Dicke model of 4 qubits with a diamagnetic term and a direct dipole coupling

N = 4 qubits with Pauli matrices X, Y, Z couple to an untruncated mode through q = a + a† and y = ΣXᵢ/√N. In units of a's quantum,
H = a†a + 0.75ΣZᵢ + 0.1q² + 0.5qy + 0.1y².
Enclose the ground energy E over all spin sectors, and ⟨q²⟩.

Bounds and percentage ranges are rounded outwards (lower ends down, upper ends up), and product states' energies are rounded up. Gaps and percentage errors come from the printed numbers.

With |A|² = A†A, a†a = |a − a†|²/4 + q²/4 − 1/2, so the commuting coordinates x = (q, y) have the potential xᵀKx/4, with K = [1.4, 1; 1, 0.4]. The qubits' splitting is Δ = 1.5. If their total spin were an oscillator (Holstein–Primakoff), the squared frequencies would be the eigenvalues of diag(1, 1.5)(K + diag(0, 1.5)), so z² − 4.25z + 2.49 = 0 and z ≈ 0.702, 3.55. The unrounded roots estimate E as (Σ√z − 2.5)/2 − 3 ≈ −2.889307. A product state with ⟨X⟩ = 0, and each mode in its best Gaussian state, gives E ≤ −2.80839. Ritz's method on 405 permutation-symmetric states about it gives E ≤ −2.88952, a gain of C ≈ 0.0811.

From below, subtract |A|²/4 for one operator A on each mode and each qubit, as if the ground state were a Gaussian in x.
For a: A = (a − a†) + 1.09q + 0.38y. Its commutator leaves (1.09 − 1)/2 = 0.045.
For a qubit: A = −icY + 1.21(X − y/√4) + (0.45q + 1.31y)/√4. Its own X has the weight 1.21 + (1.31 − 1.21)/4 = 1.235, so c = 1.5/1.235 ≈ 1.214575 makes the commutator supply 0.75Z. In the sum over the group, Σ(X − y/√N)² = N − y² and its cross terms cancel, so the group costs 4(c² + 1.21²)/4 ≤ 2.9393.
Let W's rows be the linear forms in x that end each A. What is left of K is
K + diag(0, 1.21²) − WᵀW = [0.0094, −0.0037; −0.0037, 0.0036].
That is positive semidefinite, with the nonzero pivots 0.0094, 0.0021, so E ≥ 0.045 − 2.9393 = −2.8943.

With more digits, and with parts of W left out:
restriction | lower bound | gap/C | time
no x in the mode's A (adiabatic) | −3.405 | 6.4 | 8 ms
W diagonal | −3.342 | 5.6 | 8 ms
no q in the qubits' A | −2.991 | 1.3 | 8 ms
no y in the mode's A | −2.943 | 0.66 | 8 ms
no restriction | −2.89026 | 0.0091 | 8 ms
The oscillator estimate is too high by 0.26% to 1.2% of C.

Re-optimized squares give H + 0.05q² ≥ −2.84111 and H − 0.05q² ≥ −2.94528. Subtracting E ≤ −2.88952 and dividing shows 0.9682 ≤ ⟨q²⟩ ≤ 1.1152 in the ground state, where a's vacuum has 1.

With one thing changed, and C taken afresh in each row:
change | product state's ⟨X⟩ | its energy | oscillator estimate | E | gap/C
mode–qubit couplings × 0.25 | 0 | −2.808392 | −2.818411 | [−2.817360, −2.817347] | 0.0015
× 0.5 | 0 | −2.808392 | −2.831142 | [−2.830565, −2.830513] | 0.0024
× 0.75 | 0 | −2.80839 | −2.85380 | [−2.85396, −2.85375] | 0.0046
× 1.5 | 0 | −2.808 | −3.044 | [−3.035, −3.023] | 0.056
× 2 | 0.81 | −3.245 | unstable | [−3.551, −3.413] | 0.82
each N × 4 | 0 | −11.80839 | −11.88931 | [−11.88955, −11.88936] | 0.0023
each N × 20 | 0 | −59.808392 | −59.889307 | [−59.889356, −59.889317] | 4.8e-4